A Delsarte–Yudin test of an eigenspace embedding of the point graph of a generalized quadrangle of order (3, 9) as a ground state of −r on S²⁰

N = 112 classical particles lie on the unit sphere in ℝ²¹, and r is the chord between two. The energy E sums −r over all 6216 pairs, and E₀ is its minimum. The candidate is the vertices of the point graph of a generalized quadrangle of order (3, 9), which is distance-regular with intersection array {30, 27; 1, 10}, projected on the eigenspace −10 of its adjacency matrix and normalized.

Bounds are rounded outwards (lower ones down, upper ones up).

A vertex has 30, 81 others at graph distances 1, 2. The eigenvalue equation for the inner products t_i at distance i reads 30t₁ = −10, 1 + 2t₁ + 27t₂ = −10t₁, so they are −1/3, 1/9. Their squares sum to 16/3 over all vertices, which confirms the dimension 112/(16/3) = 21.

With t = x·y = 1 − r²/2, a pair has f(t) = −(2 − 2t)^(1/2). The zonal polynomials of S²⁰ are P₁ = t, P₂ = (21t² − 1)/20, P₃ = (23t³ − 3t)/20, P₄ = (575t⁴ − 138t² + 3)/440, … Decimals are calculated from unrounded values, and then rounded.
t | partners n | f | P₂ | P₃ | P₄
−1/3 | 30 | −1.63299316 | 1/15 | 1/135 | −53/4455
1/9 | 81 | −1.33333333 | −1/27 | −11/729 | 227/72171
So E/N = ½ Σ n f = −78.494897. The candidate's structure factors S_k = 1 + Σ n P_k are S₁ = 0, S₂ = 0, S₃ = 0, S₄ = 800/891, so it's a 3-design. Any configuration's S_k are sums of squares, and for h = Σ c_k P_k,
2E/N = 112c₀ − h(1) + Σ n (f − h) + Σ_(k≥1) c_k S_k.
A bound needs h ≤ f and c₁, c₂, … ≥ 0.

Equality needs h to touch f at each of the candidate's values of t, tangentially. That takes degree 3, which the design's strength covers. The divided differences of f at −1/3, −1/3, 1/9, 1/9 are
order 0: −1.63299316, −1.63299316, −1.33333333, −1.33333333
order 1: 0.612372436, 0.674234614, 0.75
order 2: 0.139189902, 0.170472118
order 3: 0.0703849872
Newton's products expand as
t + 1/3 = 1/3 + P₁
(t + 1/3)² = 10/63 + (2/3) P₁ + (20/21) P₂
(t + 1/3)²(t − 1/9) = 8/567 + (104/621) P₁ + (100/189) P₂ + (20/23) P₃
So h = −1.4057823 + 0.716953205 P₁ + 0.169802545 P₂ + 0.0612043367 P₃. The slack f − h = (t + 1/3)²(t − 1/9)² f⁽⁴⁾(ξ)/24 is nonnegative, like every derivative of f.

Hence E₀/N ≥ (112c₀ − h(1))/2 ≈ (112 × (−1.4057823) − (−0.45782221))/2. Both slack sums vanish exactly on the candidate, so it is a ground state, and −78.494898 ≤ E₀/N ≤ −78.494897. Newton's products have no negative coefficient on P₁, P₂, …, so the proof works for every f with nonnegative derivatives: the candidate is universally optimal in Cohn and Kumar's sense.

Lower degrees give −78.85 (degree 1, contacts at −0.009) and −78.577 (degree 2, contacts at −1, 0.03).